Diffusion coefficient of an exclusion process whose hops depend on four neighbours

Each site of an infinite chain is empty (0) or holds a particle (1). Strings of adjacent sites change at these rates:
001000 ⇌ 000100: 1 both ways
001001 ⇌ 000101: 3 both ways
001010 ⇌ 000110: 3 both ways
001011 ⇌ 000111: 1 both ways
011000 ⇌ 010100: 3 both ways
011001 ⇌ 010101: 1 both ways
011010 ⇌ 010110: 1 both ways
101000 ⇌ 100100: 3 both ways
101001 ⇌ 100101: 1 both ways
101010 ⇌ 100110: 1 both ways
111000 ⇌ 110100: 1 both ways
111011 ⇌ 110111: 1 both ways
In equilibrium the sites are independent, and 0, 1 have probabilities 3/4, 1/4. Particles are conserved, so there is no gap: if nothing else is conserved, hydrodynamics predicts that a wave of small wave number k relaxes at the rate Dk². Bound the Green–Kubo coefficient D.

Bounds are rounded outwards (lower ones down, upper ones up). Percentages come from the printed bounds, and the one after “at least” is rounded down.

The density is 1/4, and the particle number's variance per site is χ = 3/16. By the Varadhan–Spohn formula, Dχ is the infimum of ΣPc(d + δG)². The sum is over the forward moves, of probability P, rate c and particle displacement d, and δG is the change in any weighted count G of local patterns. G = 0 gives Dχ ≤ (243/4096) + (81/4096)(3) + (81/4096)(3) + (27/4096) + (81/4096)(3) + (27/4096) + (27/4096) + (81/4096)(3) + (27/4096) + (27/4096) + (27/4096) + (3/4096) = 345/1024, so D ≤ 115/64.

Upper bounds. Let N count a pattern, with * for any site. Scaling one count optimally removes b²/A, where b = ΣPc·d·δG and A = ΣPc·δG². For G = N(1**11) − N(11**1), the flux Pc, in units of 1/524288, splits by (d, δG) as (1, −2): 243, (1, −1): 27054, (1, 0): 134142, (1, 1): 14958, (1, 2): 243. The distinct gains from a pattern of up to 5 sites that contains no 0, alone or less its mirror image:
G | b | A | D ≤
N(1**11) | −189/16384 | 0.05692 | 1.785
N(1*111) | 135/65536 | 0.007896 | 1.795
N(1**11) − N(11**1) | −189/8192 | 0.08384 | 1.764
N(1*111) − N(111*1) | 135/32768 | 0.01617 | 1.792
Together, N(1**11) − N(11**1), N(1*111) − N(111*1) and N(1*11) − N(11*1) have A = [[0.08384,0.007673,−891/32768], [0.007673,0.01617,243/16384], [−891/32768,243/16384,405/4096]] and b = (−189/8192, 135/32768, 0). The weights −A⁻¹b = (0.399, −0.632, 0.205) remove b·A⁻¹b, and give D ≤ 1.734.

Lower bounds. Take other reversible rates a, of either sign, on the same moves, such that forward minus backward rates in a window equal h(window less its last site) − h(window less its first). Then ΣPa·δG = 0 for every G, and Cauchy–Schwarz gives Dχ ≥ (ΣPad)²/Σ(Pa²/c).
With each rule padded to 6 sites, take a = 3 for 001000→000100, 2 for 001001→000101, 4 for 001010→000110, 1 for 001011→000111, 4 for 011000→010100, 3 for 011001→010101, 3 for 011010→010110, 2 for 101000→100100, 1 for 101001→100101, 3 for 101010→100110, 1 for 111000→110100, −3 for 111011→110111. Then h = 3[**1**] − [**1*1] + [**11*] − 2[**111] + [*1**1] − 2[*1*1*] + 2[*1*11] + [*11**] − 2[*111*] + [1**1*] − [1*1**] + 2[11*1*] − 2[111**], where brackets test a pattern. So Dχ ≥ (63/128)²/(513/512), and D ≥ 49/38.

Optimizing over all patterns, or all such rates, within a window:
sites | independent choices of a | D ≥ | D ≤ | seconds
2 | – | – | 1.797 | <0.01
3 | – | – | 1.797 | <0.01
4 | – | – | 1.797 | <0.01
5 | – | – | 1.734 | 0.01
6 | 2 | 1.291 | 1.640 | 0.03
7 | – | – | 1.633 | 0.1
8 | 4 | 1.409 | 1.628 | 0.6
10 | 15 | 1.509 | – | 1

So 1.509 ≤ D ≤ 1.628, a width of 7.3% of the upper bound. The uncorrelated estimate G = 0 is too high by at least 10%. With the same rates at other densities (a on 8 sites, G on 7):
density | bound from G = 0 | D ≥ | D ≤
1/28 | 1.257 | 1.215 | 1.245
1/10 | 1.580 | 1.400 | 1.518
1/2 | 1.250 | 0.8104 | 1.053
3/4 | 0.6719 | 0.3121 | 0.4925